Cutting a C₂₄H₁₈ hydrocarbon with four hexagons into fragments: lower bounds in the extended Hubbard model

The molecule is C₂₄H₁₈, with the SMILES C(=Cc1ccc2ccccc2c1)c1ccc(-c2ccccc2)cc1. Its 24 carbons, numbered in that order, have one π orbital each, and the 27 bonds are 1–2–…–12, 13–14–…–22, 23–24, 1–13, 3–12, 6–11, 13–24, 16–23 and 17–22. The Hamiltonian is H = −t Σ hᵢⱼ + U Σ nᵢ↑nᵢ↓ + V Σ (nᵢ − 1)(nⱼ − 1), where hᵢⱼ = Σσ (c†ᵢσ cⱼσ + h.c.) hops along a bond. Here t = 1, U = 6 and V = 1.5 on the bonds, so energies are in units of t.

We bound E₀, the lowest energy of this finite lattice model with 24 π electrons, using interacting pieces of at most six atoms.

Bounds are rounded outwards (lower ones down, upper ones up). Gaps and percentages come from the printed numbers.

From above, the best determinant found, which breaks spin symmetry with |n↑ − n↓| up to 0.83, gives −11.109 and a matrix-product state of bond dimension 300 gives E₀ ≤ −13.811, with a hopping energy of −24.2. For a lower bound, put xᵢ = nᵢ − 1 and qᵢ = xᵢ²/2. Since Σxᵢ = 0, the on-site terms equal 6Σqᵢ. If H is cut into pieces, E₀ is at least the sum of their lowest eigenvalues, each taken over all electron numbers N and spins S (Anderson's bound).

Start with the bonds. Each term is shared equally among those of the 27 pieces that contain it. Like pieces share a row.

piece | how many | N, S | energy ≥
−h₁₂ + 3(q₁ + q₂) + (3/2)x₁x₂ | 11 | 2, 0 | −1.38601
−h₁,₁₃ + 3q₁ + 2q₁₃ + (3/2)x₁x₁₃ | 14 | 2, 0 | −1.56156
−h₆,₁₁ + 2(q₆ + q₁₁) + (3/2)x₆x₁₁ | 2 | 2, 0 | −1.76557

So E₀ ≥ −11×1.38601 − 14×1.56156 − 2×1.76557 = −40.63909. The pieces' ground states disagree: ⟨q₆⟩ is 0.189 in {5, 6} but 0.219 in {6, 11} (the symmetry-averaged trial state has 0.113). Moving a little of a term to the piece where it contributes the higher energy raises the sum.

The next table tunes the shares, then adds a free-electron piece that spans the whole graph (its minimum is −Σ|one-electron levels|), and then lets overlapping pieces trade terms Sᵢ·Sⱼ, xᵢxⱼ and longer hops that cancel in the sum. A linking piece is a bond that those rings miss, with its neighbours if that makes at most six.

pieces | how many | atoms in each | equal | tuned | free piece | trades | gap/hopping energy | seconds
bonds | 27 | 2 | −40.64 | −40.51 | −28.88 | −28.88 | 62% | 5.2
stars (an atom and its neighbours) | 24 | 3–4 | −21.93 | −17.39 | −17.39 | −17.27 | 14% | 8.6
connected triples | 36 | 3 | −24.27 | −20.06 | −19.90 | −19.90 | 25% | 15
hexagons with linking pieces | 8 | 4–6 | −18.78 | −16.29 | −16.27 | −16.07 | 9.3% | 32
connected sets of four | 53 | 4 | −23.31 | −16.76 | −16.76 | −16.13 | 9.6% | 67
bonds with all their neighbours | 27 | 4–6 | −21.06 | −16.29 | −16.29 | −15.71 | 7.8% | 52

For the bonds with all their neighbours, the three steps remove 66%, 0% and 8% of the equal shares' gap.

Here is a whole certificate on the hexagons with linking pieces, with the shares from the column “tuned” rounded. One piece is left with no terms. A piece's slack is its mean in the trial state less its bound.

piece | copies | N, S | energy ≥ | slack
−0.4h₁₂ − h₂₃ − 0.7h₃₄ − 0.5h₃,₁₂ + 0.6q₁ + 5.1q₂ + 6.3q₃ + q₄ + 0.9(x₁x₂ + x₃x₄) + 1.5x₂x₃ + x₃x₁₂ | 1 | 5, 1/2 | −1.515 | 0.296
−0.6h₁₂ − h₁,₁₃ − 0.4(h₁₃,₁₄ + h₁₃,₂₄) + 5.4q₁ + 0.9q₂ + 5.6q₁₃ + 0.3(q₁₄ + q₂₄) + 0.6x₁x₂ + 1.5x₁x₁₃ + 1.1(x₁₃x₁₄ + x₁₃x₂₄) | 1 | 4, 0 or 6, 0 | −1.431 | 0.268
−0.3h₃₄ − 0.5(h₃,₁₂ + h₆,₁₁) − (h₄₅ + h₅₆ + h₁₁,₁₂) − 0.3q₃ + 5q₄ + 6(q₅ + q₁₂) + 3.2(q₆ + q₁₁) + 0.6x₃x₄ + 0.5x₃x₁₂ + 1.5(x₄x₅ + x₅x₆ + x₁₁x₁₂) + 0.9x₆x₁₁ | 1 | 6, 0 | −2.831 | 0.665
−(h₆₇ + h₇₈ + h₈₉ + h₉,₁₀ + h₁₀,₁₁) − 0.5h₆,₁₁ + 2.8(q₆ + q₁₁) + 6(q₇ + q₈ + q₉ + q₁₀) + 1.5(x₆x₇ + x₇x₈ + x₈x₉ + x₉x₁₀ + x₁₀x₁₁) + 0.6x₆x₁₁ | 1 | 6, 0 | −3.507 | 0.618
−0.6(h₁₃,₁₄ + h₁₃,₂₄) − (h₁₄,₁₅ + h₂₃,₂₄) − 0.7(h₁₅,₁₆ + h₁₆,₂₃) + 0.4q₁₃ + 5.7(q₁₄ + q₂₄) + 5.8(q₁₅ + q₂₃) + 1.3q₁₆ + 0.4(x₁₃x₁₄ + x₁₃x₂₄) + 1.5(x₁₄x₁₅ + x₂₃x₂₄) + 0.7(x₁₅x₁₆ + x₁₆x₂₃) | 1 | 6, 0 | −2.748 | 0.234
−0.3(h₁₅,₁₆ + h₁₆,₂₃) − h₁₆,₁₇ − 0.6(h₁₇,₁₈ + h₁₇,₂₂) + 0.2(q₁₅ + q₂₃) + 4.7q₁₆ + 6.8q₁₇ + 0.6(q₁₈ + q₂₂) + 0.8(x₁₅x₁₆ + x₁₆x₂₃) + 1.5x₁₆x₁₇ + 1.2(x₁₇x₁₈ + x₁₇x₂₂) | 1 | 6, 0 | −1.565 | 0.341
−0.4(h₁₇,₁₈ + h₁₇,₂₂) − (h₁₈,₁₉ + h₁₉,₂₀ + h₂₀,₂₁ + h₂₁,₂₂) − 0.8q₁₇ + 5.4(q₁₈ + q₂₂) + 6(q₁₉ + q₂₀ + q₂₁) + 0.3(x₁₇x₁₈ + x₁₇x₂₂) + 1.5(x₁₈x₁₉ + x₁₉x₂₀ + x₂₀x₂₁ + x₂₁x₂₂) | 1 | 5, 1/2 or 7, 1/2 | −2.774 | 0.137

So E₀ ≥ −1.515 − 1.431 − 2.831 − 3.507 − 2.748 − 1.565 − 2.774 = −16.371. The slacks add up to 2.559, which is this certificate's gap up to rounding, and 26% of that lies in the piece on {3, 4, 5, 6, 11, 12}. The best entry in the table of all the cuts gives −15.71 ≤ E₀ ≤ −13.811.